3-state Potts model on the NbO net, with J₁, J₂, J₃, J₄ and J₄′

The infinite NbO net consists of the integer points (x, y, z) with one or two odd coordinates, with metric R² = x² + y² + z². Each site has one of 3 colours s, and H = Σ J δ(sᵢ, sⱼ), counting each pair once, with couplings labelled by symmetry class.

class | R² | example | pairs per site
1 | 1 | (1,0,0) to (1,1,0) | 2
2 | 2 | (1,0,0) to (0,1,0) | 4
3 | 3 | (1,1,0) to (0,0,1) | 4
4 | 4 | (0,1,0) to (2,1,0), a site at its midpoint | 2
4′ | 4 | (−1,0,0) to (1,0,0), no site at its midpoint | 1

Bound the ground-state energy per site, E₀, for (J₁, J₂, J₃, J₄, J₄′) = (5, −1, 1, 1, 1), (3, 2, 2, −3, 1), (20, −4, 12, −19, 17) and (20, 5, 2, 1, 5).

With spatial averages P = ⟨δ(sᵢ, sⱼ)⟩, the energy per site is E = 2J₁P₁ + 4J₂P₂ + 4J₃P₃ + 2J₄P₄ + J₄′P₄′. An inequality that holds in every state of a small cluster can be averaged over all the cluster's symmetry images. That makes it a linear constraint on these moments in any configuration, periodic or not. Below, a, b, c, … are the values on a cluster's sites, in order, and brackets give the classes of their pairs. Each step adds a constraint that the last optimum violates, and minimizes E again. The steps were picked from a wider search, with the final certificate known.

For (5, −1, 1, 1, 1), E = 10P₁ − 4P₂ + 4P₃ + 2P₄ + P₄′. Term by term, E ≥ −4 at the moments (P₁, P₂, P₃, P₄, P₄′) = (0, 1, 0, 0, 0).
On the right triangle a (1,0,0), b (0,1,0), c (2,1,0) [ab, ac in class 2; bc in 4], weights −1, 1, 1 give ⟨Σ N²⟩ = 3 − 4P₂ + 2P₄ ≥ 1, or L₁ = 1 − 2P₂ + P₄ ≥ 0. Here N is the total weight of the sites of one colour, and 3 integers with a given sum have the least Σ N² when as equal as possible. It was −1 at the last optimum; now linear programming gives E ≥ −2 at (0, 1, 0, 1, 0).
On the right triangle a (−1,0,0), b (1,0,0), c (0,1,0) [ac, bc in 2; ab in 4′], weights 1, 1, −1 give ⟨Σ N²⟩ = 3 − 4P₂ + 2P₄′ ≥ 1, or L₂ = 1 − 2P₂ + P₄′ ≥ 0. It was −1, but (0, 1/2, 0, 0, 0) still reaches −2.
On the tetrahedron a (−1,0,0), b (1,0,0), c (0,−1,1), d (0,1,1) [ac, ad, bc, bd in 3; cd in 4; ab in 4′], unit weights give ⟨Σ N²⟩ = 4 + 8P₃ + 2P₄ + 2P₄′ ≥ 4+1+1, or L₃ = −1 + 4P₃ + P₄ + P₄′ ≥ 0. It was −1; now E ≥ −3/2 at (0, 3/4, 0, 1/2, 1/2).
The certificate is E + 3/2 = (3/2)L₁ + (1/2)L₂ + (1/2)L₃ + 10P₁ + 2P₃, in which no term is negative. From above, a search of periodic cells suggests colour 1 where x + y + z ≡ 0 mod 4; colour 2 for 2; otherwise colour 3 (12-site cell). Per cell 0 of 24, 36 of 48, 0 of 48, 12 of 24 and 6 of 12 pairs are alike, which matches the optimum, so E₀ = −3/2.
Relative to the ordering energy (a uniformly random configuration’s energy minus this one’s), 13/3 + 3/2 = 35/6, the gap went 43%, 8.6%, 8.6%, 0, and dropping one constraint reopens it to 26% (L₁), 8.6% (L₂) or 8.6% (L₃). For general couplings the multipliers are (2J₄ − 2J₂ − J₄′)/2 on L₁, (J₄′ − 2J₂ − 2J₄)/2 on L₂, (2J₂ + 2J₄ + J₄′)/2 on L₃, 2J₁ on P₁ and 4J₃ − 4J₂ − 4J₄ − 2J₄′ on P₃. Varying J₃ alone, the proof holds for J₃ ≥ 1/2. Below 1/2 the structure is beaten by colour 1 where x + y + z ≡ 0 mod 3; colour 2 for 1; otherwise colour 3 (9-site cell), with moments (0, 1/2, 1/4, 0, 0).

For (3, 2, 2, −3, 1), E = 6P₁ + 8P₂ + 8P₃ − 6P₄ + P₄′. With L₁ to L₃, E ≥ −6 at (0, 0, 0, 1, 0).
On the rectangle a (0,1,0), b (1,1,0), c (0,0,1), d (1,0,1) [ab, cd in 1; ac, bd in 2; ad, bc in 3], unit weights give ⟨Σ N²⟩ = 4 + 4P₁ + 4P₂ + 4P₃ ≥ 4+1+1, or L₄ = −1 + 2P₁ + 2P₂ + 2P₃ ≥ 0. It was −1; now E ≥ −3 at (1/2, 0, 0, 1, 0).
On the tetrahedron a (−1,0,0), b (1,0,0), c (0,1,0), d (0,1,1) [cd in 1; ac, bc in 2; ad, bd in 3; ab in 4′], unit weights give ⟨Σ N²⟩ = 4 + 2P₁ + 4P₂ + 4P₃ + 2P₄′ ≥ 4+1+1, or L₅ = −1 + P₁ + 2P₂ + 2P₃ + P₄′ ≥ 0. It was −1/2; now E ≥ −5/2 at (1/2, 0, 0, 1, 1/2).
On the tetrahedron a (−1,0,0), b (1,0,0), c (0,1,0), d (0,0,1) [ac, ad, bc, bd, cd in 2; ab in 4′], unit weights give ⟨Σ N²⟩ = 4 + 10P₂ + 2P₄′ ≥ 4+1+1, or L₆ = −1 + 5P₂ + P₄′ ≥ 0. It was −1/2; now E ≥ −19/8 at (3/8, 1/8, 0, 1, 3/8).
On a (−1,0,0), b (1,0,0), c (0,1,0), d (0,0,1), e (0,1,1) [ce, de in 1; ac, ad, bc, bd, cd in 2; ae, be in 3; ab in 4′], unit weights give ⟨Σ N²⟩ = 5 + 4P₁ + 10P₂ + 4P₃ + 2P₄′ ≥ 4+4+1, or L₇ = −2 + 2P₁ + 5P₂ + 2P₃ + P₄′ ≥ 0. It was −1/4; now E ≥ −9/4 at (1/4, 1/4, 0, 1, 1/4).
On a (−1,0,0), b (1,0,0), c (0,1,0), d (0,−1,1), e (1,0,1), f (0,1,1) [be, cf in 1; ac, bc, de, ef in 2; ad, af, bd, bf, ce in 3; df in 4; ab in 4′; ae, cd in a further class 5, with R² = 5], weights 1, 1, 1, −1, 1, 2 give ⟨Σ N²⟩ = 9 + 6P₁ + 6P₂ + 6P₃ − 4P₄ + 2P₄′ ≥ 4+4+1, or L₈ = 3P₁ + 3P₂ + 3P₃ − 2P₄ + P₄′ ≥ 0. It was −1/4; now E ≥ −13/6 at (1/3, 1/6, 0, 1, 1/2).
On a (−1,0,0), b (1,0,0), c (−1,1,0), d (1,1,0), e (0,0,1), f (0,1,1), with [ab] for δ(a, b), add these lines, whose means follow the arrows:
  2[ef] + [ac] + [bd] → 4P₁
  2([ae] + [be]) + [cf] + [df] → 6P₂
  2([af] + [bf]) + [ce] + [de] → 6P₃
  −[cd] → −P₄
  [ab] → P₄′
Over 3⁶ states the least sum is 2, so L₉ = −2 + 4P₁ + 6P₂ + 6P₃ − P₄ + P₄′ ≥ 0. It was −1/6; now E ≥ −2 at (1/4, 1/6, 1/12, 1, 1/2).
The certificate is E + 2 = L₄ + L₉ + 5(1 − P₄). Take colour 1 at (0,0,1), (1,0,1); colour 2 at (1,0,0), (1,1,0); otherwise colour 3, with periods (2,0,0), (0,2,0), (0,0,2) (6-site cell). Per cell 6 of 12, 0 of 24, 0 of 24, 12 of 12 and 6 of 6 pairs are alike, and the moments are (1/2, 0, 0, 1, 1), so E₀ = −2.
Relative to the ordering energy, 17/3 + 2 = 23/3, the gap went 52%, 13%, 6.5%, 4.9%, 3.3%, 2.2%, 0, and dropping one constraint reopens it to 4.3% (L₄) or 2.2% (L₉). The simpler choice of colour 1 at (0,0,1); colour 2 at (0,1,0); otherwise colour 3, with periods (1,1,1), (1,−1,1), (−1,1,1) (3-site cell) has moments (0, 0, 1, 1, 1), so the certificate's nonzero terms are L₄ = 1 and L₉ = 4, and it lies 1 + 4 = 5 above the lower bound.

For (20, −4, 12, −19, 17), E = 40P₁ − 16P₂ + 48P₃ − 38P₄ + 17P₄′. With L₁ to L₉, E ≥ −221/5 at (0, 3/5, 0, 1, 1/5).
On a (0,−1,0), b (−1,0,0), c (1,0,0), d (0,1,0), e (1,1,0), f (1,0,1) [ce, cf, de in 1; ab, ac, bd, cd, ef in 2; af, df in 3; ad, bc in 4′; ae, be, bf in 5], weights 2, −1, −1, 2, 1, 1 give ⟨Σ N²⟩ = 12 − 14P₂ + 8P₃ + 10P₄′ ≥ 4+1+1, or L₁₀ = 3 − 7P₂ + 4P₃ + 5P₄′ ≥ 0. It was −1/5; now E ≥ −959/22 at (0, 13/22, 0, 1, 5/22).
On (1,0,0), (1,2,0), (1,0,1) [ac in 1; ab in 4; bc in 5], weights 1, −1, 1 give ⟨Σ N²⟩ = 3 + 2P₁ − 2P₄ − 2P₅ ≥ 1, or 1 + P₁ − P₄ − P₅ ≥ 0. On the tetrahedron a (−1,0,0), b (1,0,0), c (1,1,0), d (0,1,1) [bc in 1; cd in 2; ad, bd in 3; ab in 4′; ac in 5], unit weights give ⟨Σ N²⟩ = 4 + 2P₁ + 2P₂ + 4P₃ + 2P₄′ + 2P₅ ≥ 4+1+1, or −1 + P₁ + P₂ + 2P₃ + P₄′ + P₅ ≥ 0. Adding these two cancels P₅ and leaves L₁₁ = 2P₁ + P₂ + 2P₃ − P₄ + P₄′ ≥ 0. It was −2/11; now E ≥ −43 at (0, 2/3, 0, 1, 1/3).
On (1,0,0), (1,2,0), (1,0,1) [ac in 1; ab in 4; bc in 5], weights 1, −1, 1 give ⟨Σ N²⟩ = 3 + 2P₁ − 2P₄ − 2P₅ ≥ 1, or 1 + P₁ − P₄ − P₅ ≥ 0. On (1,0,0), (1,2,0), (−1,0,1) [ab in 4; ac in 5; bc in a further class 8, with R² = 9], weights 1, −1, 1 give ⟨Σ N²⟩ = 3 − 2P₄ + 2P₅ − 2P₈ ≥ 1, or 1 − P₄ + P₅ − P₈ ≥ 0. On the tetrahedron a (−1,0,0), b (1,0,0), c (1,0,1), d (1,2,1) [bc in 1; ab, cd in 4′; ac, bd in 5; ad in 8], unit weights give ⟨Σ N²⟩ = 4 + 2P₁ + 4P₄′ + 4P₅ + 2P₈ ≥ 4+1+1, or −1 + P₁ + 2P₄′ + 2P₅ + P₈ ≥ 0. Adding these three with weights 3, 1 and 1 cancels P₅ and P₈ and leaves L₁₂ = 3 + 4P₁ − 4P₄ + 2P₄′ ≥ 0. It was −1/3; now E ≥ −83/2 at (0, 3/4, 0, 1, 1/2).
The certificate is E + 83/2 = 8L₂ + (9/2)L₁₂ + 22P₁ + 48P₃ + 20(1 − P₄). Take colour 1 at (1,0,0), (0,1,0), (2,1,0), (1,2,0), (0,0,1), (2,0,1), (0,2,1), (2,2,1), (1,0,2), (0,1,2), (2,1,2), (1,2,2); colour 2 at (3,0,0), (3,2,0), (0,3,0), (2,3,0), (3,0,2), (3,2,2), (0,3,2), (2,3,2), (0,0,3), (2,0,3), (0,2,3), (2,2,3); otherwise colour 3, with periods (4,0,0), (0,4,0), (0,0,4) (48-site cell). Per cell 0 of 96, 144 of 192, 0 of 192, 96 of 96 and 24 of 48 pairs are alike, which matches the optimum, so E₀ = −83/2.
Relative to the ordering energy, 17 + 83/2 = 117/2, the gap went 4.6%, 3.6%, 2.6%, 0, and dropping one constraint reopens it to 0.98% (L₂) or 2.6% (L₁₂). For general couplings the multipliers are −2J₂ on L₂, (2J₂ + J₄′)/2 on L₁₂, 2J₁ − 4J₂ − 2J₄′ on P₁, 4J₃ on P₃ and −4J₂ − 2J₄ − 2J₄′ on (1 − P₄). Varying J₃ alone, the proof holds for J₃ ≥ 0.

For (20, 5, 2, 1, 5), E = 40P₁ + 20P₂ + 8P₃ + 2P₄ + 5P₄′. With L₁ to L₁₂, E ≥ 8 at (0, 1/5, 1/2, 0, 0).
On the tetrahedron a (1,0,0), b (0,1,0), c (1,1,0), d (1,0,1) [ac, ad, bc in 1; ab, cd in 2; bd in 3], unit weights give ⟨Σ N²⟩ = 4 + 6P₁ + 4P₂ + 2P₃ ≥ 4+1+1, or L₁₃ = −1 + 3P₁ + 2P₂ + P₃ ≥ 0. It was −1/10; now E ≥ 44/5 at (0, 1/5, 3/5, 0, 0).
On a (1,0,0), b (0,1,0), c (1,1,0), d (2,1,0) [ac, bc, cd in 1; ab, ad in 2; bd in 4], unit weights give ⟨Σ N²⟩ = 4 + 6P₁ + 4P₂ + 2P₄ ≥ 4+1+1, or L₁₄ = −1 + 3P₁ + 2P₂ + P₄ ≥ 0. It was −3/5; now E ≥ 10 at (0, 1/5, 3/5, 3/5, 0).
On a (1,0,−1), b (0,−1,0), c (1,0,0), d (0,1,0), e (1,0,1) [ac, ce in 1; bc, cd in 2; ab, ad, be, de in 3; ae in 4; bd in 4′], weights 1, −1, 1, −1, 1 give ⟨Σ N²⟩ = 5 + 4P₁ − 4P₂ − 8P₃ + 2P₄ + 2P₄′ ≥ 1, or L₁₅ = 2 + 2P₁ − 2P₂ − 4P₃ + P₄ + P₄′ ≥ 0. It was −1/5, but (0, 1/4, 1/2, 1/2, 0) still reaches 10.
On a (1,0,0), b (0,1,0), c (1,1,0), d (2,1,0), e (0,0,1), f (1,0,1), g (2,0,1), k (0,1,1), l (2,1,1), add:
  4([ac] + [af]) + 2([bc] + [bk] + [cd] + [dl] + [ef] + [ek] + [fg] + [gl]) → 24P₁
  4[cf] + [ab] + [ad] + [ae] + [ag] + [be] + [ck] + [cl] + [dg] + [fk] + [fl] → 14P₂
  2([bf] + [ce] + [cg] + [df]) → 8P₃
  2[kl] → 2P₄′
Over 3⁹ states the least sum is 8, so L₁₆ = −4 + 12P₁ + 7P₂ + 4P₃ + P₄′ ≥ 0. It was −1/4; now E ≥ 32/3 at (0, 1/3, 5/12, 1/3, 0).
The certificate is E − 32/3 = (4/3)L₁₄ + (2/3)L₁₅ + (8/3)L₁₆ + (8/3)P₁ + (5/3)P₄′. Take colour 1 where x − 2y + z ≡ 1, 5 mod 8; colour 2 for 0, 3, 6; otherwise colour 3 (12-site cell). Per cell 0 of 24, 16 of 48, 20 of 48, 8 of 24 and 0 of 12 pairs are alike, which matches the optimum, so E₀ = 32/3.
Relative to the ordering energy, 25 − 32/3 = 43/3, the gap went 19%, 13%, 4.7%, 4.7%, 0, and dropping one constraint reopens it to 2.3% (L₁₄), 1.9% (L₁₅) or 4.7% (L₁₆). As P₃ = 5/12 + (7/12)L₁₄ − (7/12)L₁₅ − (1/3)L₁₆ + (41/12)P₁ + (11/12)P₄′, any configuration within ε of E₀ has 5/12 − (7/8)ε ≤ P₃ ≤ 5/12 + (41/32)ε.

The searches whose results were kept took 0.5 s.